Density-matrix bounds for cyclobutenedione (C₄H₂O₂) as the C1–O1 bond stretches, (8e, 8o)

The model geometry is planar C2v, with these bond lengths in Å: C1–O1, C4–O2 1.19; C1–C2, C3–C4 1.49; C1–C4 1.55; C2–C3 1.35; C2–H1, C3–H2 1.07. Angles: O1–C1–C2 136°, H1–C2–C1 132°. From there C1–O1 is set to r = 1.19, 1.4, 1.7, 2, 2.4 and 3 Å, the pieces moving rigidly. At each point H is the Coulomb Hamiltonian of 8 electrons in the 8 natural orbitals of a ¹A′ CASSCF/6-31G solution, with 17 inner orbitals (17 a′) kept full. This finite model is defined by its integrals in double precision, and its lower bounds say nothing about the continuum.

Orbitals at 1.19 Å (Cs labels; main atomic weights):
1 (a′): σ(C1–O1); O1 2p 65%, C1 2p 24%
2 (a″): π(C–O, C–C); C1 2p 30%, O1 2p 24%, C4 2p 16%
3 (a″): π(C–O, C–C); O1 2p 32%, O2 2p 29%, C4 2p 21%
4 (a″): π(C2–C3); C2 2p 33%, C3 2p 29%, O2 2p 26%
5 (a″): π*(C2–C3, C4–O2); C2 2p 36%, C3 2p 26%, C4 2p 17%
6 (a″): π*(C–O, C–C); C1 2p 24%, C4 2p 23%, O1 2p 21%
7 (a″): π*(C–O, C–C); C1 2p 30%, C4 2p 19%, C2 2p 17%
8 (a′): σ*(C1–O1); C1 2p 27%, C1 2s 25%, O1 2p 23%, non-valence 11%

E(r) is H's lowest singlet eigenvalue, in millihartree (mEh) from −302.136 hartree. The correlation energy will mean its depth below the restricted Hartree–Fock solution of H that is reached from Φ, the closed-shell determinant of these orbitals with most weight in that state. How do the lower bounds hold up along this path, and do MP2 or coupled cluster fall below them?

Energy bounds are rounded outwards (lower ones down, upper ones up), and MP2, CCSD and CCSD(T) energies towards E. The bounds' gaps, and the percentages that follow, come from the printed numbers.

⟨H⟩ is linear in the one- and two-electron density matrices (the moments), so its minimum under conditions that every state obeys is a lower bound, here certified in interval arithmetic. The minimizing moments are called the optimum. With annihilators a, occupations n = a†a and their total N, ⟨B†B⟩ ≥ 0 for any linear combination B of monomials aa (D), a†a† (Q) or a†a (G). For aaa (T1) or a†aa (T2), the three-electron terms cancel in ⟨B†B + BB†⟩ ≥ 0. The moments are spin-invariant, and obey the sum rules ⟨X(N − 8)⟩ = ⟨XS_z⟩ = 0 for X = 1 or a†a.

Full CI gives the trial state Ψ (¹A′), which is numerically exact, so the gaps below are the lower bounds' own slack.
r | natural occupations | weight of Φ | correlation energy | E ≤
1.19 Å | 1.98 1.94 1.92 1.89 0.11 0.09 0.05 0.02 | 0.87 | 143 | −144.021
1.4 Å | 1.96 1.94 1.90 1.86 0.14 0.11 0.06 0.04 | 0.84 | 173 | −124.156
1.7 Å | 1.93 1.90 1.89 1.72 0.28 0.11 0.10 0.06 | 0.75 | 213 | −42.048
2 Å | 1.93 1.89 1.76 1.47 0.53 0.24 0.12 0.06 | 0.59 | 219 | 20.31
2.4 Å | 1.93 1.88 1.46 1.16 0.84 0.54 0.12 0.06 | 0.36 | 216 | 56.032
3 Å | 1.93 1.88 1.17 1.03 0.97 0.83 0.12 0.06 | 0.22 | 223 | 66.985

Lower bounds, with each gap as a share of the correlation energy:
r | DQ | DQG | DQG+T1 | DQG+T1+T2
1.19 Å | −816 (470%) | −151.24 (5.0%) | −146.08 (1.4%) | −144.239 (0.15%)
1.4 Å | −1161 (599%) | −135.27 (6.4%) | −127.92 (2.2%) | −124.809 (0.38%)
1.7 Å | −1286 (584%) | −60.20 (8.5%) | −48.93 (3.2%) | −43.951 (0.89%)
2 Å | −1274 (591%) | 0.1 (9.2%) | 12.22 (3.7%) | 17.70 (1.2%)
2.4 Å | −1218 (590%) | 39.94 (7.5%) | 50.77 (2.4%) | 54.612 (0.66%)
3 Å | −1159 (550%) | 56.07 (4.9%) | 64.10 (1.3%) | 66.493 (0.22%)
mean seconds | 0.2 | 0.3 | 0.7 | 5.3

Next is the DQG optimum, uncertified. An eigenvalue is the least value of a condition's mean square over B with coefficients of norm 1 (– if above −10⁻⁵).
r | DQG gap | largest difference from Ψ's occupations | T1 eigenvalue | T2 eigenvalue | gap closed by T1
1.19 Å | 7.219 | 0.011 | −0.0095 | −0.015 | 71%
1.4 Å | 11.114 | 0.020 | −0.013 | −0.019 | 66%
1.7 Å | 18.152 | 0.020 | −0.018 | −0.028 | 62%
2 Å | 20.21 | 0.062 | −0.029 | −0.042 | 60%
2.4 Å | 16.092 | 0.062 | −0.039 | −0.068 | 67%
3 Å | 10.915 | 0.067 | −0.043 | −0.071 | 74%

At 1.19 Å, Ψ has the leading weights |22220000⟩ 0.871, |22202000⟩ 0.024, |22111100⟩ 0.016 (digits are occupations of that point's natural orbitals, in order). The DQG optimum violates T1, for example on orbitals 2, 3 [π(C–O, C–C)], 4 [π(C2–C3)] and 6, 7 [π*(C–O, C–C)]. Take B₁ = a₆↑a₄↑a₃↑ and B₂ = a₇↑a₄↑a₂↑ (braces are anticommutators).
rounded mean of | Ψ | DQG
{B₁†, B₁} = n₃↑n₄↑n₆↑ + (1−n₃↑)(1−n₄↑)(1−n₆↑) = 1 − n₃↑ − n₄↑ − n₆↑ + n₃↑n₄↑ + n₃↑n₆↑ + n₄↑n₆↑ | 0.0110 | 0.0097
{B₂†, B₂} = n₂↑n₄↑n₇↑ + (1−n₂↑)(1−n₄↑)(1−n₇↑) | 0.0091 | 0.0061
{B₁†, B₂} = [n₄↑ + (1−n₄↑)]a†₃↑a†₆↑a₇↑a₂↑ = a†₃↑a†₆↑a₇↑a₂↑ | −0.0096 | −0.0095
In the last column the cross term's size exceeds the Cauchy–Schwarz limit √(0.0097×0.0061) = 0.0077. For B = B₁ + B₂, ⟨B†B + BB†⟩ = 0.0097 + 0.0061 − 2×0.0095 = −0.0032, against 0.0009 in Ψ. Alone, this 2×2 block gives E ≥ −151.22, closing 0.3% of the gap.

That optimum also violates T2, for example on orbitals 1 [σ(C1–O1)], 2 [π(C–O, C–C)] and 8 [σ*(C1–O1)]. Take B₁ = a†₂↓a₈↓a₁↑ and B₂ = a†₂↑a₈↑a₁↑.
rounded mean of | Ψ | DQG
{B₁†, B₁} = n₁↑(1−n₂↓)n₈↓ + (1−n₁↑)n₂↓(1−n₈↓) = n₂↓ − n₁↑n₂↓ + n₁↑n₈↓ − n₂↓n₈↓ | 0.0047 | 0.0031
{B₂†, B₂} = n₁↑(1−n₂↑)n₈↑ + (1−n₁↑)n₂↑(1−n₈↑) | 0.0008 | −0.0001
{B₁†, B₂} = −[n₁↑ + (1−n₁↑)]a†₂↑a†₈↓a₈↑a₂↓ = −a†₂↑a†₈↓a₈↑a₂↓ | −0.0007 | −0.0021
The last column's −0.0001 for B₂ is already impossible, and the cross term makes it worse. For B = B₁ + 2B₂, ⟨B†B + BB†⟩ = 0.0031 − 4×0.0001 − 4×0.0021 = −0.0057, against 0.0051 in Ψ. Alone, this 2×2 block gains next to nothing.

At 2 Å, where the DQG gap is largest in mEh, Ψ has the leading weights |22220000⟩ 0.587, |22202000⟩ 0.170, |22111100⟩ 0.057. The DQG optimum violates T2, for example on orbitals 3 [σ(C1–O1)], 5 [π*(C1–O1)] and 6 [σ*(C1–O1)]. For B = a†₅↓a₆↑a₃↑, {B†, B} = n₃↑(1−n₅↓)n₆↑ + (1−n₃↑)n₅↓(1−n₆↑) = n₅↓ − n₃↑n₅↓ + n₃↑n₆↑ − n₅↓n₆↑ has the mean 0.002 in Ψ, but −0.013 in that optimum. Alone, this inequality gives E ≥ 0.77, closing 3.3% of the gap.

That optimum also violates T1, for example on orbitals 3 [σ(C1–O1)], 4 [π(C1–O1)] and 6 [σ*(C1–O1)]. For B = a₆↑a₄↑a₃↑, {B†, B} = n₃↑n₄↑n₆↑ + (1−n₃↑)(1−n₄↑)(1−n₆↑) = 1 − n₃↑ − n₄↑ − n₆↑ + n₃↑n₄↑ + n₃↑n₆↑ + n₄↑n₆↑ has the mean 0.001 in Ψ, but −0.013 in that optimum. Alone, this inequality gives E ≥ 0.72, closing 3.1% of the gap.

At 3 Å, Ψ has the leading weights |22220000⟩ 0.219, |22111100⟩ 0.209, |22202000⟩ 0.197. The DQG optimum violates T2, for example on orbitals 3 [σ(C1–O1)], 4 [π(C1–O1)], 5 [π*(C1–O1)] and 6 [σ*(C1–O1)]. Take B₁ = a†₄↓a₅↑a₃↑ and B₂ = a†₃↓a₆↑a₃↑.
rounded mean of | Ψ | DQG
{B₁†, B₁} = n₃↑(1−n₄↓)n₅↑ + (1−n₃↑)n₄↓(1−n₅↑) = n₄↓ − n₃↑n₄↓ + n₃↑n₅↑ − n₄↓n₅↑ | 0.374 | 0.438
{B₂†, B₂} = n₃↑(1−n₃↓)n₆↑ + (1−n₃↑)n₃↓(1−n₆↑) | 0.157 | 0.059
{B₁†, B₂} = −[n₃↑ + (1−n₃↑)]a†₃↓a†₅↑a₆↑a₄↓ = −a†₃↓a†₅↑a₆↑a₄↓ | 0.236 | 0.205
In the last column the cross term's size exceeds the Cauchy–Schwarz limit √(0.438×0.059) = 0.161. For B = B₁ − 2B₂, ⟨B†B + BB†⟩ = 0.438 + 4×0.059 − 4×0.205 = −0.146, against 0.058 in Ψ. Alone, this 2×2 block, the better of two tried, gives E ≥ 56.42, closing 3.2% of the gap.

MP2, CCSD (iterated from the CISD amplitudes) and CCSD(T) are floating-point values for the same H, on the restricted Hartree–Fock solution that Φ relaxes to. A value below a lower bound is marked with the first rung that shows it. A – means that the method was not run, the reference being too poor, or did not converge. Unmarked values lie above E.
r | HOMO–LUMO gap (hartree) | MP2 | CCSD | CCSD(T)
1.19 Å | 0.53 | −101.1 | −142.89 | −143.57
1.4 Å | 0.49 | −77.4 | −121.5 | −123.07
1.7 Å | 0.41 | 43.0 | −31.2 | −44.8 < DQG+T1+T2
2 Å | 0.42 | 178.6 | 41.2 | −13.2 < DQG
2.4 Å | 0.42 | 227.1 | – | –
3 Å | 0.41 | 249.3 | – | –
CCSD(T) is below this H's exact energy at 1.7 Å and 2 Å, at 2 Å by at least 17.70 − (−13.2) = 30.9 mEh (14% of the correlation energy).

One point's lower bound and another's upper bound enclose E(3 Å) − E(1.19 Å), which the trial energies put at 211.006.
conditions | at least | at most | width over that
DQG | 56.07 − (−144.021) = 200.091 | 66.985 − (−151.24) = 218.225 | 8.6%
DQG+T1 | 64.10 − (−144.021) = 208.121 | 66.985 − (−146.08) = 213.065 | 2.3%
DQG+T1+T2 | 66.493 − (−144.021) = 210.514 | 66.985 − (−144.239) = 211.224 | 0.34%
DQG proves that 1.19 Å is the lowest of these points in this orbital space, whereas DQ cannot rule out 1.4 Å, 1.7 Å, 2 Å, 2.4 Å or 3 Å.